Three-photon Rabi model with a Kerr term: fourth level of a sector

A doublet (σz = ±1, σ₊ = σ₋† = |↑⟩⟨↓|) couples to an untruncated oscillator a. In units of a's quantum,
H = a†a + 2.5σz + 0.25a†²a² + 0.3(a³ + a†³)(σ₊ + σ₋).
Enclose the fourth-lowest eigenvalue E among the states that H connects to |0,↓⟩ (no quanta).

Bounds are rounded outwards (lower ones down, upper ones up). Gaps come from the printed numbers.

a³σ₊ annihilates |0,↓⟩, and a†³σ₊ and a†³σ₋ alternately generate |0,↓⟩, |3,↑⟩, |6,↓⟩, |9,↑⟩, |12,↓⟩, …. In this chain d(n) = ⟨n|H|n⟩ and β(n) = ⟨n−1|H|n⟩², counting sites from 0.
|6j,↓⟩: d(2j) = 6j − 2.5 + 0.25(6j)(6j−1) = 9j² + 4.5j − 2.5, β(2j) = 0.09(6j)(6j−1)(6j−2).
|6j+3,↑⟩: d(2j+1) = (6j+3) + 2.5 + 0.25(6j+3)(6j+2) = 9j² + 13.5j + 7, β(2j+1) = 0.09(6j+3)(6j+2)(6j+1).
Thus d = −2.5, 7, 11, 29.5, 42.5, 70, 92, 128.5, … and β = 0, 0.54, 10.8, 45.36, 118.8, 245.7, 440.64, 718.2, ….

For any weight q > 0, a link can lower the energy by at most qψ(n)² + (β/q)ψ(n−1)², by a completed square. So H ≥ diag R, with R(n) = d(n) − q(n) − β(n+1)/q(n+1) and q(0) = 0. For the tail, q(2j) = 0.16(6j)(6j−1) and q(2j+1) = 0.16(6j+3)(6j+2) give
R(2j) = 9j² + 4.5j − 2.5 − 0.16(6j)(6j−1) − 0.5625(6j+1) = 3.24j² + 2.085j − 3.0625,
R(2j+1) = 9j² + 13.5j + 7 − 0.16(6j+3)(6j+2) − 0.5625(6j+4) = 3.24j² + 5.325j + 3.79.
Beyond site 9, R(n) ≥ R(10) = 88.3625 ≥ x = 23.729, so there the pivots of H − x, eliminated inwards by p(n) = d(n) − x − β(n+1)/p(n+1), are at least q(n). From q(10) = 139.2, rounding down:
p(9): 181.271 − 2192.4/139.2 → 165.521
p(8): 135.771 − 1579.5/165.521 → 126.228
p(7): 104.771 − 1092.96/126.228 → 96.112
p(6): 68.271 − 718.2/96.112 → 60.798
p(5): 46.271 − 440.64/60.798 → 39.023
p(4): 18.771 − 245.7/39.023 → 12.474
p(3): 5.771 − 118.8/12.474 → −3.753
p(2): −12.729 + 45.36/3.753 → −0.643
p(1): −16.729 + 10.8/0.643 → 0.067
p(0): −26.229 − 0.54/0.067 → −34.289
With three negative pivots, Sylvester's law of inertia allows at most three levels below x, so E ≥ 23.729.

Cutting the chain after site 9 can only raise each level (Ritz). At x = 23.731, rounding up:
p(9): 181.269 → 181.269
p(8): 135.769 − 1579.5/181.269 → 127.056
p(7): 104.769 − 1092.96/127.056 → 96.167
p(6): 68.269 − 718.2/96.167 → 60.801
p(5): 46.269 − 440.64/60.801 → 39.022
p(4): 18.769 − 245.7/39.022 → 12.473
p(3): 5.769 − 118.8/12.473 → −3.755
p(2): −12.731 + 45.36/3.755 → −0.651
p(1): −16.731 + 10.8/0.651 → −0.141
p(0): −26.231 + 0.54/0.141 → −22.401
Four are negative, so E < 23.731.

Likewise, with more digits and enough sites to converge, for levels 1 to 5:
level | uncoupled | lower | upper
1 | −2.5 | −2.5624 | −2.5623
2 | 7 | 4.5711 | 4.5712
3 | 11 | 10.7528 | 10.7529
4 | 29.5 | 23.7298 | 23.7299
5 | 42.5 | 41.0276 | 41.0277
Levels 2 and 3 stay at least 6.18 apart.

Levels 3 to 5 have the mean spacing D ≈ 15.1. Each row is a separate certificate, whose pivots keep more digits than the worked ones.
last site kept | lower (pivots) | upper (chain cut there) | gap/D | time
3 | 14.0 (tail) | 31.8 | 1.2 | 3 ms
4 | 23.34 | 25.67 | 0.15 | 4 ms
6 | 23.707 | 23.773 | 0.0044 | 5 ms
7 | 23.7278 | 23.7340 | 4.1e-4 | 4 ms
9 | 23.729873 | 23.729903 | 2.0e-6 | 4 ms
11 | 23.729883862 | 23.729883938 | 5.0e-9 | 5 ms
(tail): set by the least R further out.

The uncertified eigenvector's largest weights are 45% on |9,↑⟩, 34% on |12,↓⟩ and 14% on |6,↓⟩, with ⟨a†a⟩ ≈ 9.98 and ⟨σz⟩ ≈ 0.021.